Error bounds on the C–H spin correlation in the methyl anion

The methyl anion, CH₃⁻, has three equal bonds from C, spaced evenly about the z axis at the polar angle ∠HCz, one of them in the yz plane. It has C–H = 1.14 Å and ∠HCz = 62°. Ĥ is the Coulomb Hamiltonian of 8 electrons (2 more are frozen) in 7 orbitals: 2a₁² 1e⁴ 3a₁² of Hartree–Fock (RHF) in aug-cc-pVDZ, and the 3 virtual combinations closest to the STO-3G space. Its rounded integrals define a finite-basis problem, not the continuum one. Energies are in mEh, with totals counted from E(RHF) = −39.508 Eh. The Fock levels are 2a₁ −615 (54% on C), 1e −234 (54% on H), 3a₁ −46 (94% on C), 2e 873 (54% on C) and 4a₁ 942 (52% on C). Percentages are uncertified weights of orbitals on sets of like atoms and, below, of vectors in excitations i → a of the RHF determinant (only the largest are listed).

ψ is the lowest of 260 ¹A′ states (in Cs), and A is the C–H spin correlation, the scalar product of the valence spins on the two atoms, averaged over the 3 such bonds. Operators are projected on these states. Atomic orbitals are the valence STO-3G functions, projected on the active orbitals and Löwdin-orthogonalized. Enclose ⟨A⟩ in ψ from the means E, a and standard deviations σ, Δ of Ĥ, A in trial states φ: configuration interaction truncated by excitation rank. A sharp floor under the second level may be used. Bounds are rounded outwards. Widths are taken from the printed bounds; other table entries, intermediate steps and diagnostics use unrounded values.

As an exception, ratios quoted in the text come from the printed numbers. Bounds on sin θ and the margin after ± are rounded up, and the worst-case cos θ down.

On the ¹A′ states, verified factorizations give A₋ = −1.25 ≤ A ≤ A₊ = 0. The determinant's Δ² = 0.330² is 47% 1e² → 2e², 34% 2a₁ 1e → 2e 4a₁ and 11% 2a₁² → 4a₁², and its σ² = 309² is 37% 1e² → 2e², 26% 2a₁ 1e → 2e 4a₁ and 8.2% 2a₁² → 4a₁². The second ¹A′ level (93% 3a₁ → 2e), rounded down, is β = 501. A verified Cholesky factorization of Ĥ − β plus a rank-one term proves that only ψ lies below it (this step needs the whole matrix, and is not timed below).

Write ψ = φ cos θ + χ sin θ, with χ ⊥ φ. Any admixture of levels above β adds to the spread of φ's energy, so (Temple, Eckart) tan θ ≤ σ/(β − E), which for CISD is 66.94/(501 + 54.4): at worst, sin θ = 0.1197 and cos θ = 0.9928. If B ⪰ 0 has mean b in φ, Cauchy–Schwarz gives ⟨B⟩ ≥ ⟨ψ|B|φ⟩²/b ≥ (b cos θ − Δ sin θ)²/b for a positive bracket (Weinhold). Here a = −0.459 and Δ = 0.3654. For B = A + 1.25 the bracket is 0.791×0.9928 − 0.3654×0.1197 = 0.742, so ⟨A⟩ ≥ −1.25 + 0.742²/0.791 ≈ −0.56. For B = 0 − A the bracket is 0.459×0.9928 − 0.3654×0.1197 = 0.412, so ⟨A⟩ ≤ 0 − 0.412²/0.459 ≈ −0.3. Without Δ, the bound a ± (A₊ − A₋) sin θ = −0.459 ± 0.150 is 1.6 times as wide.

The same steps for each trial state, with the milliseconds taken to find it, give:
φ | dimension | ms | E | σ | a | Δ | sin θ ≤ | lower | upper
RHF | 1 | <0.1 | 0.0 | 309 | −0.373 | 0.330 | 0.525 | −0.88 | −0.05
CISD | 51 | 0.3 | −54.4 | 66.9 | −0.459 | 0.365 | 0.120 | −0.56 | −0.37
CISDT | 134 | 0.8 | −54.6 | 62.4 | −0.459 | 0.365 | 0.112 | −0.55 | −0.37
CISDTQ | 222 | 2 | −55.8 | 8.06 | −0.463 | 0.371 | 0.0145 | −0.475 | −0.452
CISDTQ5 | 253 | 2 | −55.8 | 5.36 | −0.463 | 0.371 | 0.00963 | −0.471 | −0.456

The RHF value, −0.3733, is first excluded by CISDTQ, and CISDTQ5 proves that correlation in this space lowers ⟨A⟩ by 0.082 to 0.098. ⟨A⟩ is negative, as RHF is the first to prove. The width at CISDTQ5 is 17% of 0.0900, the distance from RHF's −0.3733 to the uncertified true −0.4633.

Diagonalization (uncertified) gives E₀ = −55.83 and ⟨A⟩ = −0.4633, and locates the slack. For some of the trial states, the table compares the bound on sin θ that an exact E₀ would allow with the true value, and then shows what the error χ is made of and how much it changes ⟨A⟩:
φ | E − E₀ | Eckart's √((E − E₀)/(β − E₀)) | true sin θ | χ | unsigned cosine of χ and (A − a)φ | linear term, sin 2θ ⟨χ, Aφ⟩ | ⟨A⟩ − a
CISD | 1.4 | 0.050 | 0.022 | 79% quadruples | 0.24 | −0.0038 | −0.0038
CISDT | 1.2 | 0.047 | 0.020 | 95% quadruples | 0.26 | −0.0038 | −0.0038
CISDTQ | 0.014 | 0.0050 | 0.0018 | 59% 5-fold excitations | 0.030 | −4.0×10⁻⁵ | −3.9×10⁻⁵
CISDTQ5 | 0.0058 | 0.0033 | 0.0011 | 99% 6-fold excitations | 0.035 | −2.9×10⁻⁵ | −2.9×10⁻⁵

At CISDT, the bound on sin θ is 5.6 times the truth: it allows for an error only 557 above E₀, while the root-mean-square excitation is 3170. For CISDT, (A − a)φ is 96% doubles and χ mainly quadruples, and taking the two as parallel overstates the linear term 3.8-fold.

With CISDTQ5's sin θ ≤ 0.00963, other observables are bounded too:
observable | range | RHF | a | Δ | lower | upper
dipole moment μ_z, Σqz over all charges q, about the centre of nuclear charge (in D) | [−12.8, 10.9] | 2.1 | 2.12 | 2.82 | 2.06 | 2.18
valence population of C, the number of electrons in its atomic orbitals | [2, 8] | 4.803 | 4.814 | 1.04 | 4.793 | 4.835

Varying ∠HCz, with new orbitals, CISDTQ5 gives:
∠HCz | β − E | σ | sin θ ≤ | range | a | Δ | lower | upper
55° | 563 | 5.58 | 0.00992 | [−1.25, 0] | −0.463 | 0.371 | −0.471 | −0.455
62° | 557 | 5.36 | 0.00963 | [−1.25, 0] | −0.463 | 0.371 | −0.471 | −0.456
75° | 523 | 5.22 | 0.0100 | [−1.25, 0] | −0.461 | 0.371 | −0.469 | −0.453
85° | 471 | 5.19 | 0.0111 | [−1.25, 0] | −0.455 | 0.369 | −0.464 | −0.447